Gap of a valence-bond solid of spin 2

An infinite chain repeats the sites A, B, of spins 2, 2. H = Σhᵢ has P(4) on AB and 3P(2) + P(3) + 3P(4) on BA, where P(J) projects two neighbours on total spin J. Bound the bulk gap Δ.

All bounds are rounded outwards (lower ones down, upper ones up). The percentage width comes from the printed bounds, as does the factor after “at least”, which is rounded down.

The ground state Ω has n = 1, 3 spin-½ singlets on AB, BA, which caps J at 3, 1, and is unique by the AKLT argument. With x = Sᵢ·Sᵢ₊₁:
AB: J = 0, 1, 2, 3, 4 has x = −6, −5, −3, 0, 4, so h = (x + 6)(x + 5)(x + 3)x/2520
BA: J = 0, 1, 2, 3, 4 has x = −6, −5, −3, 0, 4, so h = (x + 6)(x + 5)(2x² − 8x + 3)/90

Upper bounds. The single mode ΣuᵢSᵢᶻΩ is orthogonal to Ω. Sᵢᶻ raises a bond's total spin J by at most 1, so the bond costs K|uᵢ − uᵢ₊₁|², with K the product of the top J's probability, the mean squared matrix element and the first penalty. Correlations are ⟨SᵢᶻSⱼᶻ⟩ = (Sᵢ+1)(Sⱼ+1)/3 times −n/(n+2) for each bond between.
bond | J: probability | squared element | K | −n/(n+2)
AB | 0: 1/10, 1: 27/100, 2: 7/20, 3: 7/25 | 3 → 4: 3/7 | 3/25 | −1/3
BA | 0: 2/5, 1: 3/5 | 1 → 2: 7/6 | 21/10 | −3/5
For uᵢ = (−1)ⁱ a cell has energy 222/25 and squared norm 14, so Δ ≤ 111/175. Optimizing a plane wave that alters Ω's matrix-product tensors on 1, 2, 3 sites (10, 62, 202 parameters, 0.3 s) gives Δ ≤ 0.272, 0.237, 0.232 at a phase per cell of 0. On 2 sites, waves with Sᶻ = 0, 1, 2 give 0.237, 0.237, 0.602.

On three sites the penalized spins of the two bonds overlap by 6j symbols. The lowest sectors of h₁ + h₂ with several states in which both bonds can be penalized:
sites | total spin | bond spins | overlaps | least nonzero level
ABA | 2 | 4 × 2,3,4 | [[6√5/35,3√7/70,1/70]] | (E − 3)(350E³ − 1750E² + 2291E − 882) = 0, E = 0.7518
ABA | 3 | 4 × 2,3,4 | [[3√10/14,√21/14,1/14]] | (E − 3)(14E³ − 70E² + 77E − 18) = 0, E = 0.3219
ABA | 4 | 4 × 2,3,4 | [[√110/14,√77/14,3/14]] | (E − 3)(14E² − 70E + 67) = 0, E = (35 − √287)/14
ABA | 5 | 4 × 3,4 | [[√3/2,1/2]] | 2E² − 10E + 11 = 0, E = (5 − √3)/2
BAB has the same least levels as ABA.
Over all sectors, listed or not, the nonzero levels are at least 0.3219 on ABA and BAB. As H² ≥ Σ(hᵢ + hᵢ₊₁)² − Σhᵢ², and h² is at most its largest weight times h, H² ≥ γH holds with γ, set by BA, equal to 0.3219 + 0.3219 − 3, which is not positive.

Lower bounds. Let εₘ be the least nonzero level of m consecutive terms with open ends. Terms more than 1 apart commute, so their products are ≥ 0, and ‖h‖ ≤ 3. Squaring the block and adding its translates, as Knabe did, then gives Δ ≥ (mεₘ − 3)/(m − 1), which no length below makes positive. More flexibly, a semidefinite program makes Σᵢⱼhᵢhⱼ/(m − |i − j|) − γΣhᵢ/m + Y⊗1 − 1⊗Y ≥ 0 on the block, where Y acts on the excited states of m − 1 terms, within each total spin. Over all translates Y cancels and only distant products are missing, so H² ≥ γH and Δ ≥ γ.
m | largest matrix | εₘ ≥ | its total spin and sites | unknowns in Y | γ | seconds
2 | 5 | 0.3219 | 3, ABA | 4 | fails (≈ −0.74) | 0.05
3 | 17 | 0.2989 | 2, ABAB | 68 | 0.0907 | 0.2
4 | 70 | 0.2782 | 3, ABABA | 1103 | 0.215 | 2
5 | 295 | 0.2764 | 1, BABABA | – | not run | 0.7

What mattered at m = 4. Each version of that inequality is limited by a worst block state (uncertified), whose products at distance 0, 1, … add up to about the best γ, in units of its energy. With Y = 0 it has 18, 32, 32, 18% of its energy on successive terms (averaged over degenerate states), whereas Y forces equal shares, on average over where the block starts.
version | % of its energy in the leading parts of h | products by distance | γ
Y = 0 | AB(4): 72, BA(2): 22, BA(3): 6, the rest: <1 | 1.433, −1.624, 0.169, 0.004 | none
no products beyond distance 1 | AB(4): 70, BA(2): 23, BA(3): 7, the rest: <1 | 1.469, −1.631 | none
full | AB(4): 77, BA(2): 19, BA(3): 4, the rest: <1 | 1.383, −1.355, 0.178, 0.010 | 0.215

So 0.215 ≤ Δ ≤ 0.232, a width of 7.3% of the upper bound. The bound from the best explicit u above is too high by a factor of at least 2.7.